Weighted cluster bounds for the t–J model on a two-dimensional net with four-rings, 10-rings and five sites per cell at n = 7/10

Spin-½ electrons move on an infinite two-dimensional lattice with sites A, B, C, D and E in each cell, and the operators c are projected so that no site is doubly occupied. Each cell's bonds, with the far end's cell offset in brackets, are of four types:
  α: A–B, B–D(1,0)
  β: A–C, C–D
  γ: A–E, D–E
  δ: C–C(1,1)
Coordination numbers are 3 for A and D, 2 for B and E, and 4 for C.

  H = Σ_bonds [−t T_ij + J(S_i·S_j − (1/4) n_i n_j)],

with T_ij = Σ_σ (c†_iσ c_jσ + h.c.), n_i = n_i↑ + n_i↓ and S_i the spin at i. Here t = 1 and J = 0.4. There are n = 7/10 electrons per site, or 7/2 per cell, and e is the ground-state energy per site. How well do clusters of 2 to 10 sites bound e from below?

Bounds are rounded outwards (lower ones down, upper ones up), and levels are rounded down unless marked “about”. Unless stated otherwise, gaps and percentages come from the printed numbers.

Single bonds. Sharing each site's terms equally among its bonds writes H − μ Σ n_i, with μ = 1.5, as a sum of two-site operators h.
  α, 2 per cell (1 = A, 2 = B): h = −T_12 + 0.4 S_1·S_2 − 0.1 n_1 n_2 − 0.5 n_1 − 0.75 n_2. With N = 0 to 2 electrons the lowest levels are 0, −0.625 − 0.125√65 ≥ −1.6328 and −1.65.
  β, 2 per cell (1 = A, 2 = C): h = −T_12 + 0.4 S_1·S_2 − 0.1 n_1 n_2 − 0.5 n_1 − 0.375 n_2. The levels are 0, −0.4375 − 0.0625√257 ≥ −1.4395 and −1.275.
  γ, 2 per cell (1 = A, 2 = E): the same h as α.
  δ, 1 per cell (1 = C, 2 = C): h = −T_12 + 0.4 S_1·S_2 − 0.1 n_1 n_2 − 0.375(n_1 + n_2). The levels are 0, −1.375 and −1.15.
A cell has ⟨Σ n_i⟩ = 3.5, so e ≥ [2 × (−1.65) + 2 × (−1.4395) + 2 × (−1.65) − 1.375 + 1.5 × 3.5]/5 = −1.1208.

Upper bounds come from trial states. Uncorrelated sites, filled at random, have energy about −0.0686. A Fermi sea with one fixed spin direction on each site (a net spin of 0.35 per site) gives e ≤ −0.6045. Separate strips holding 13/14 of the bonds, in matrix-product states of bond dimension 120, give e ≤ −0.7141. A gap is the distance from a lower bound to −0.7141, relative to the energy −0.0686 + 0.7141 = 0.6455 gained over the uncorrelated sites.

Anderson's clusters. Averaging a ground state over the lattice's symmetries keeps its energy and gives equivalent terms equal means. The equivalent sites are A ~ D. So if a cluster operator h has the same total coefficient, for each type of term, as one cell of H − μ Σ n_i, then 5e − 3.5μ = ⟨h⟩, which is at least the lowest level λ of h over all sectors of particle number and Sᶻ. Each bound has its own best μ, and a cluster's means refer to a mixture of the lowest states of h with the right density. Several clusters (I, II, …) may share h, and then their λ add. In equal sharing, each of them counts once for every symmetric copy that it has per cell. The table gives the lower bound on e when each total is shared equally, and when the shares are optimized. Sites are named by position, so B10 is site B of cell (1,0).
row | sites | shape | bonds | largest sector | equal weights | optimized | gap | seconds
(a) | A00 C00 E00; A00 B00 C00; A00 C00 C11 | path; path; path | 1β 1γ; 1α 1β; 1β 1δ | 6 | −1.1252 | −1.0661 | 55% | 0.1
(b) | A00 B00 E00; A00 C00 C11 | path; path | 1α 1γ; 1β 1δ | 6 | −1.1180 | −1.0632 | 54% | <0.1
(c) | A00 B00 C00 E00; A00 C00 E00 C11 | star; path | 1α 1β 1γ; 1β 1γ 1δ | 12 | −0.9901 | −0.9392 | 35% | 0.2
(d) | A00 B00 C00 E00; A00 C00 D00 C11 | star; star | 1α 1β 1γ; 2β 1δ | 12 | −1.0002 | −0.9278 | 33% | 0.1
(e) | A00 B00 C00 E00 C11 | tree | 1α 1β 1γ 1δ | 30 | −0.9008 | −0.8976 | 28% | <0.1
(f) | A00 B00 C00 D00 E00 C11 | 4-ring, two dangling sites | 1α 2β 2γ 1δ | 90 | −0.8862 | −0.8490 | 21% | 0.2
(g) | A00 B00 C00 D00 E00 A11 C11 | 4-ring, three dangling sites | 1α 3β 2γ 1δ | 210 | −0.9138 | −0.8458 | 20% | 0.5
(h) | C00 B01 A11 C11 D11 E11 C22 | 4-ring, three dangling sites | 1α 2β 2γ 2δ | 210 | −0.8744 | −0.8319 | 18% | 0.4
(i) | A00 B00 C00 D00 E00 A11 C11 E11 | 4-ring, four dangling sites | 1α 3β 3γ 1δ | 560 | −0.9095 | −0.8452 | 20% | 1
(j) | C00 B01 A11 B11 C11 D11 E11 C22 | 4-ring, four dangling sites | 2α 2β 2γ 2δ | 560 | −0.8244 | −0.8089 | 15% | 0.5
(k) | A00 B00 C00 D00 E00 A11 C11 D11 E11 | two 4-rings, one dangling site | 1α 4β 4γ 1δ | 1680 | −0.8983 | −0.8404 | 20% | 2
(l) | C00 A01 B01 A11 B11 C11 D11 E11 C22 | 4-ring, five dangling sites | 3α 2β 2γ 2δ | 1680 | −0.8344 | −0.8001 | 13% | 2
(m) | A00 B00 C00 D00 E00 A11 B11 C11 D11 E11 | two 4-rings, two dangling sites | 2α 4β 4γ 1δ | 4200 | −0.8688 | −0.8333 | 18% | 6
(n) | C00 A01 B01 A11 B11 C11 D11 E11 D21 C22 | 4-ring, six dangling sites | 4α 2β 2γ 2δ | 4200 | −0.8430 | −0.7964 | 13% | 4
With equal weights (g), (i), (k), (l), (m) and (n) each lose to some smaller cluster. Optimized, (j) with 8 sites beats every equal-weight row. At equal size, optimized (l) beats (k) and (n) beats (m) despite having fewer bonds.

Number the sites as listed, from 1. Row (b) has bonds α 12, γ 13 in I and β 12, δ 23 in II. Its optimized weights, at μ = 1.76, round to
  h on I = −2 T_12 − 2 T_13 + 0.8 S_1·S_2 + 0.8 S_1·S_3 − 0.2 n_1 n_2 − 0.2 n_1 n_3 − 2.49 n_1 − 1.76 n_2 − 1.76 n_3.
  h on II = −2 T_12 − T_23 + 0.8 S_1·S_2 + 0.4 S_2·S_3 − 0.2 n_1 n_2 − 0.1 n_2 n_3 − 1.03 n_1 − 1.43 n_2 − 0.33 n_3.
With 0, 1, 2, … electrons the lowest levels are about 0.00, −4.98, −7.215, −7.210 on I; 0.00, −3.42, −4.262, −3.74 on II. The proved minima give e ≥ [−7.2151 − 4.2617 + 1.76 × 3.5]/5 ≥ −1.0634. A separate certificate, not shown, has less rounded coefficients, and its own minima over all particle numbers give −1.0632.

Row (e) has bonds α 12, β 13, γ 14, δ 35. Its optimized weights, at μ = 1.07, round to
  h = −2 T_12 − 2 T_13 − 2 T_14 − T_35 + 0.8 S_1·S_2 + 0.8 S_1·S_3 + 0.8 S_1·S_4 + 0.4 S_3·S_5 − 0.2 n_1 n_2 − 0.2 n_1 n_3 − 0.2 n_1 n_4 − 0.1 n_3 n_5 − 2.14 n_1 − 1.07 n_2 − 0.8 n_3 − 0.27 n_5 − 1.07 n_4.
The levels are about 0.00, −5.10, −7.28, −8.233, −8.233, −7.27. The proved minimum gives e ≥ [−8.2330 + 1.07 × 3.5]/5 = −0.8976.

Row (f) has bonds α 12, β 13 34, γ 15 45, δ 36. Its optimized weights, at μ = 1.22, round to
  h = −2 T_12 − 1.31 T_13 − 0.69 T_34 − 1.11 T_15 − 0.89 T_45 − T_36 + 0.8 S_1·S_2 + 0.69 S_1·S_3 + 0.11 S_3·S_4 + 0.62 S_1·S_5 + 0.18 S_4·S_5 + 0.4 S_3·S_6 − 0.2 n_1 n_2 − 0.13 n_1 n_3 − 0.07 n_3 n_4 + 0.02 n_1 n_5 − 0.22 n_4 n_5 − 0.1 n_3 n_6 − 1.93 n_1 − 0.51 n_4 − 1.22 n_2 − 0.85 n_3 − 0.37 n_6 − 1.22 n_5.
The levels are about 0.00, −4.29, −6.74, −7.98, −8.515, −8.516, −8.04. The proved minimum gives e ≥ [−8.5163 + 1.22 × 3.5]/5 ≥ −0.8493. A separate certificate with less rounded coefficients gives −0.8490.

Row (l) has bonds α 23 37 45, β 46 67, γ 48 78, δ 16 69. In its certificate, at μ = 0.91, h is the sum over rows of the coefficient times the average of the operators.
operators | equal share | mean at equal shares (uncertified) | optimized coefficient, rounded
T_ij on α bonds, total −2:
  T_23 | 1/3 | 0.48 | −0.5
  T_37 | 1/3 | 0.47 | −1.04
  T_45 | 1/3 | 0.50 | −0.46
T_ij on β bonds, total −2:
  T_46 | 1/2 | 0.52 | −0.9
  T_67 | 1/2 | 0.52 | −1.1
T_ij on γ bonds, total −2:
  T_48 | 1/2 | 0.57 | −0.9
  T_78 | 1/2 | 0.53 | −1.1
S_i·S_j on α bonds, total 0.8:
  S_2·S_3 | 1/3 | −0.35 | 0.07
  S_3·S_7 | 1/3 | −0.09 | 0.46
  S_4·S_5 | 1/3 | −0.10 | 0.27
n_i n_j on α bonds, total −0.2:
  n_2 n_3 | 1/3 | 0.50 | −0.26
  n_3 n_7 | 1/3 | 0.37 | 0.03
  n_4 n_5 | 1/3 | 0.41 | 0.03
S_i·S_j on β bonds, total 0.8:
  S_4·S_6 | 1/2 | −0.05 | 0.35
  S_6·S_7 | 1/2 | −0.06 | 0.45
n_i n_j on β bonds, total −0.2:
  n_4 n_6 | 1/2 | 0.26 | −0.05
  n_6 n_7 | 1/2 | 0.27 | −0.15
S_i·S_j on γ bonds, total 0.8:
  S_4·S_8 | 1/2 | −0.16 | 0.33
  S_7·S_8 | 1/2 | −0.17 | 0.47
n_i n_j on γ bonds, total −0.2:
  n_4 n_8 | 1/2 | 0.32 | −0.1
  n_7 n_8 | 1/2 | 0.35 | −0.1
n_i on A and D, total −1.82:
  n_2 | 1/3 | 0.80 | −0.04
  n_4 | 1/3 | 0.59 | −0.76
  n_7 | 1/3 | 0.61 | −1.02
n_i on B, total −0.91:
  n_3 | 1/2 | 0.69 | −0.65
  n_5 | 1/2 | 0.80 | −0.26
n_i on C, total −0.91:
  n_1, n_9 | 2/3 | 0.85 | −0.12
  n_6 | 1/3 | 0.54 | −0.79
The terms that leave no choice add −(T_16 + T_69)/2 + 0.4(S_1·S_6 + S_6·S_9)/2 − 0.1(n_1 n_6 + n_6 n_9)/2 − 0.91 n_8.
The levels are about 0.00, −3.12, −5.27, −6.26, −6.73, −7.03, −7.186, −7.185, −6.90, −6.36. The proved minimum gives e ≥ [−7.1856 + 0.91 × 3.5]/5 ≥ −0.8002. A separate certificate with less rounded coefficients gives −0.8001. Equal weights let ⟨n_1⟩ exceed ⟨n_6⟩ by 0.31, and the optimum brings both to about 0.68.

Reweighting (l) gains 0.0343, or 29% of its gap at equal weights. By the unrounded bounds of separate runs, reweighting only n_i gives 78% of that gain, only S_i·S_j gives 20%, only n_i n_j gives 14% and only T_ij gives 1%. Reweighting all but n_i gives 54%, all but S_i·S_j gives 89%, all but n_i n_j gives over 99% and all but T_ij gives 97%.

The gap 0.0860 of (l) splits among the terms of H by the difference of their uncertified means:
term | coefficient per site | mean in the bound | in the best trial state | part of the gap
T_ij on α bonds | −0.4 | 0.5151 | 0.4544 | 0.0243
T_ij on β bonds | −0.4 | 0.3943 | 0.4081 | −0.0055
T_ij on γ bonds | −0.4 | 0.4558 | 0.4664 | −0.0042
T_ij on δ bonds | −0.2 | 0.5393 | 0.2481 | 0.0582
S_i·S_j on α bonds | 0.16 | −0.2022 | −0.1621 | 0.0064
S_i·S_j on β bonds | 0.16 | −0.0647 | −0.0960 | −0.0050
S_i·S_j on γ bonds | 0.16 | −0.1798 | −0.1653 | 0.0023
S_i·S_j on δ bonds | 0.08 | −0.1779 | −0.0480 | 0.0104
Four smaller terms, not listed, make up −0.0010. These approximate parts add up to 0.0859.

Result: −0.7964 ≤ e ≤ −0.7141, a gap of 13%. The lower bound comes from row (n), by a separate certificate that is not shown. The best mean-field energy found, −0.6045, is too high by 0.1096 to 0.1919.